Where Temple's bound loses for ¹A₁′, ³E′ and ¹E′ in He₃⁴⁺ beside a charge −1 (centred triangle, R = 1.25 bohr)

Two electrons move in the continuum around fixed point charges: He(1), He(2) and He(3) form an equilateral triangle, at a distance R from X at its centre, where R = 1.25. In atomic units Ĥ = h₁ + h₂ + 1/r₁₂, with h = −∇²/2 + 1/r_X − 2/r_He(1) − 2/r_He(2) − 2/r_He(3). Energies omit the Coulomb energy among the centres, −3·2/1.25 + 3·4/2.165 ≈ 0.743. The point group is D3h, with X at (0, 0, 0), He(1) at (1.25, 0, 0), He(2) at (−0.63, 1.08, 0) and He(3) at (−0.63, −1.08, 0). In each of the sectors ¹A₁′ (totally symmetric), ³E′ (transforming like x) and ¹E′, the levels are E₀ ≤ E₁ ≤ …, with each multiplet counted once. How is a trial function's residual spread over kinetic energy, and what does weighting it gain?

Bounds are rounded outwards (lower ones and ρ down, upper ones up), and gaps and percentages come from the printed numbers. Gaps, w and w·m are rounded up, and shares of ‖r‖² down.

Certified lower bounds on the levels of h include −3.2647 (1a₁′), −2.9283 (1e′), −1.4621 (2e′), −1.3637 (2a₁′) and −1.1565 (3e′). Their sums bound the levels of Ĥ, as the repulsion is positive. Bazley's projection, 1/r₁₂ ≥ (Q r₁₂ Q)⁻¹ with Q spanned by the pairs of 38 orbitals, restores part of it:

sector | some low configurations without repulsion | Bazley's E₀ ≥ | Bazley's E₁ ≥
¹A₁′ | (1a₁′)² −6.5294, (1e′)² −5.8566, 1a₁′ 2a₁′ −4.6284 | −5.9492 | −4.9427
³E′ | 1a₁′ 1e′ −6.1930, 1a₁′ 2e′ −4.7268, 1a₁′ 3e′ −4.4212 | −5.7449 | −4.3176
¹E′ | 1a₁′ 1e′ −6.1930, (1e′)² −5.8566, 1a₁′ 2e′ −4.7268 | −5.5660 | −5.0125

For a normalized ψ of K symmetrized correlated Gaussians, λ = ⟨Ĥ⟩ is an upper bound and r = (Ĥ − λ)ψ is the residual. If λ < ρ ≤ E₁, then (Ĥ − E₀)(Ĥ − ρ) ≥ 0, which gives Temple's E₀ ≥ λ − ‖r‖²/(ρ − λ). Even with half its kinetic energy, h is certified to stay above −6.2. So with T the electrons' kinetic energy and any s > 0, Ĥ + c ≥ (T + s)/2 for c = 12.4 + s/2. Dividing the product by Ĥ + c discounts the residual's short wavelengths, and gives the weighted bound E₀ ≥ λ − μ(ρ + c)/(ρ − λ) for a certified μ ≥ 2⟨r|(T + s)⁻¹|r⟩. Both norms are rounded up far enough to cover the rounding of λ.

Both norms come from m(t) = ⟨r|exp(−tT)|r⟩, in which kinetic energies above about 1/t are damped: ‖r‖² = m(0), and μ must be at least 2∫exp(−st)m(t)dt over t > 0. That integrand is convex, so trapezoids overestimate it, and any μ ≥ Σ w·m will do. The weight w is exp(−st) times the lengths of the intervals beside t, with 2/s for the unbounded one. Each sector's first table has m for several bases, and that sum for the largest, all rounded up. Its second compares some smaller bases' gaps with their error, estimated by the height δ of their λ above the best one.

¹A₁′ has ρ = −4.943, s = 2 and c = 13.4:

t | m, K = 16 | m, K = 64 | m, K = 256 | w | w·m
0 | 1.69 | 0.276 | 0.0622 | 1.00×10⁻⁶ | 6.22×10⁻⁸
1×10⁻⁶ | not computed | not computed | 0.00369 | 5.00×10⁻⁶ | 1.85×10⁻⁸
5×10⁻⁶ | not computed | not computed | 0.000937 | 1.90×10⁻⁵ | 1.79×10⁻⁸
2×10⁻⁵ | not computed | 0.0281 | 0.000311 | 9.50×10⁻⁵ | 2.96×10⁻⁸
0.0001 | 0.590 | 0.00965 | 9.92×10⁻⁵ | 0.000480 | 4.77×10⁻⁸
0.0005 | 0.214 | 0.00274 | 4.00×10⁻⁵ | 0.00190 | 7.60×10⁻⁸
0.002 | 0.0906 | 0.000927 | 1.70×10⁻⁵ | 0.00947 | 1.61×10⁻⁷
0.01 | 0.0266 | 0.000279 | 4.70×10⁻⁶ | 0.0471 | 2.22×10⁻⁷
0.05 | 0.00531 | 6.25×10⁻⁵ | 7.86×10⁻⁷ | 0.172 | 1.36×10⁻⁷
0.2 | 0.00104 | 8.88×10⁻⁶ | 1.14×10⁻⁷ | 0.637 | 7.27×10⁻⁸
1 | 7.55×10⁻⁵ | 5.43×10⁻⁷ | 8.65×10⁻⁹ | 0.244 | 2.12×10⁻⁹

The sum is at most 8.46×10⁻⁷. With μ = 8.46×10⁻⁷ and λ = −5.93895557 the gap is 8.46×10⁻⁷·8.457/0.99595557 ≤ 0.00000719, against Temple's 0.0622/0.99595557 ≤ 0.0625. So E₀ ∈ [−5.93896276, −5.93895557].

K | λ | δ | ‖r‖² | μ | Temple gap/δ | weighted gap/δ
2 | −5.826 | 0.113 | 7.96 | 0.240 | 80 | 20
4 | −5.896 | 0.0430 | 5.21 | 0.0966 | 127 | 20
16 | −5.9370 | 0.00196 | 1.69 | 0.00457 | 867 | 20
32 | −5.93870 | 0.000256 | 0.846 | 0.000703 | 3319 | 23
64 | −5.938935 | 2.06×10⁻⁵ | 0.276 | 5.67×10⁻⁵ | 13453 | 23

³E′ has ρ = −4.318, s = 5 and c = 14.9:

t | m, K = 8 | m, K = 32 | m, K = 128 | w | w·m
0 | 4.31 | 0.942 | 0.153 | 5.00×10⁻⁶ | 7.65×10⁻⁷
5×10⁻⁶ | not computed | not computed | 0.0164 | 2.00×10⁻⁵ | 3.28×10⁻⁷
2×10⁻⁵ | not computed | not computed | 0.00617 | 9.50×10⁻⁵ | 5.87×10⁻⁷
0.0001 | not computed | 0.127 | 0.00187 | 0.000480 | 8.98×10⁻⁷
0.0005 | 1.69 | 0.0427 | 0.000582 | 0.00190 | 1.11×10⁻⁶
0.002 | 0.669 | 0.0171 | 0.000229 | 0.00941 | 2.16×10⁻⁶
0.01 | 0.164 | 0.00478 | 7.50×10⁻⁵ | 0.0457 | 3.43×10⁻⁶
0.05 | 0.0376 | 0.00122 | 1.74×10⁻⁵ | 0.148 | 2.58×10⁻⁶
0.2 | 0.00698 | 0.000192 | 2.15×10⁻⁶ | 0.203 | 4.37×10⁻⁷

The sum is at most 1.23×10⁻⁵. With μ = 1.23×10⁻⁵ and λ = −5.7401628 the gap is 1.23×10⁻⁵·10.582/1.4221628 ≤ 0.0000916, against Temple's 0.153/1.4221628 ≤ 0.108. So E₀ ∈ [−5.7402544, −5.7401628].

K | λ | δ | ‖r‖² | μ | Temple gap/δ | weighted gap/δ
2 | −5.545 | 0.195 | 8.87 | 0.299 | 37 | 13
4 | −5.684 | 0.0562 | 6.21 | 0.0972 | 81 | 13
8 | −5.726 | 0.0142 | 4.31 | 0.0263 | 216 | 14
16 | −5.7372 | 0.00296 | 1.97 | 0.00533 | 469 | 13
32 | −5.73979 | 0.000373 | 0.942 | 0.000836 | 1776 | 17

¹E′ has ρ = −5.013, s = 2 and c = 13.4:

t | m, K = 16 | m, K = 64 | m, K = 256 | w | w·m
0 | 1.80 | 0.396 | 0.0683 | 5.00×10⁻⁶ | 3.42×10⁻⁷
5×10⁻⁶ | not computed | not computed | 0.00183 | 2.00×10⁻⁵ | 3.66×10⁻⁸
2×10⁻⁵ | not computed | 0.0447 | 0.000819 | 9.50×10⁻⁵ | 7.79×10⁻⁸
0.0001 | not computed | 0.0179 | 0.000331 | 0.000480 | 1.59×10⁻⁷
0.0005 | 0.225 | 0.00695 | 0.000139 | 0.00190 | 2.65×10⁻⁷
0.002 | 0.109 | 0.00254 | 5.78×10⁻⁵ | 0.00947 | 5.48×10⁻⁷
0.01 | 0.0379 | 0.000700 | 1.77×10⁻⁵ | 0.0471 | 8.34×10⁻⁷
0.05 | 0.00918 | 0.000153 | 3.21×10⁻⁶ | 0.172 | 5.53×10⁻⁷
0.2 | 0.00145 | 2.44×10⁻⁵ | 4.23×10⁻⁷ | 0.637 | 2.70×10⁻⁷
1 | 7.66×10⁻⁵ | 1.53×10⁻⁶ | 2.37×10⁻⁸ | 0.244 | 5.79×10⁻⁹

The sum is at most 3.10×10⁻⁶. With μ = 3.10×10⁻⁶ and λ = −5.5556700 the gap is 3.10×10⁻⁶·8.387/0.5426700 ≤ 0.0000480, against Temple's 0.0683/0.5426700 ≤ 0.126. So E₀ ∈ [−5.5557180, −5.5556700].

K | λ | δ | ‖r‖² | μ | Temple gap/δ | weighted gap/δ
1 | −5.154 | 0.402 | 10.5 | 0.724 | 185 | 107
2 | −5.446 | 0.110 | 9.04 | 0.217 | 190 | 38
4 | −5.516 | 0.0397 | 6.05 | 0.0683 | 303 | 29
8 | −5.544 | 0.0117 | 3.19 | 0.0221 | 513 | 30

At most 2.72 m(t) of ‖r‖² can lie at kinetic energies T < 1/t, so the rest lies higher. That share is shown for the largest basis, using a lower bound on its ‖r‖². The table also gives the factors by which the error and the two norms fall as K grows, and the enclosure's width relative to the ionization energy (the ion's ground energy, from a separate trial function, less this level's upper bound: −3.264 + 5.938 = 2.674 for ¹A₁′, −3.264 + 5.740 = 2.476 for ³E′, −3.264 + 5.555 = 2.291 for ¹E′).

sector | share of ‖r‖² | K | δ falls by | μ by | ‖r‖² by | width | seconds for the largest basis
¹A₁′ | 1 − 2.72·0.00369/0.0619 ≥ 83% at T > 1000000 | 16 → 64 | 95 | 81 | 6.1 | 0.00027% | 140
³E′ | 1 − 2.72·0.0164/0.152 ≥ 70% at T > 200000 | 8 → 32 | 38 | 31 | 4.6 | 0.0037% | 38
¹E′ | 1 − 2.72·0.00183/0.0681 ≥ 92% at T > 200000 | 2 → 8 | 9.4 | 9.8 | 2.8 | 0.0021% | 150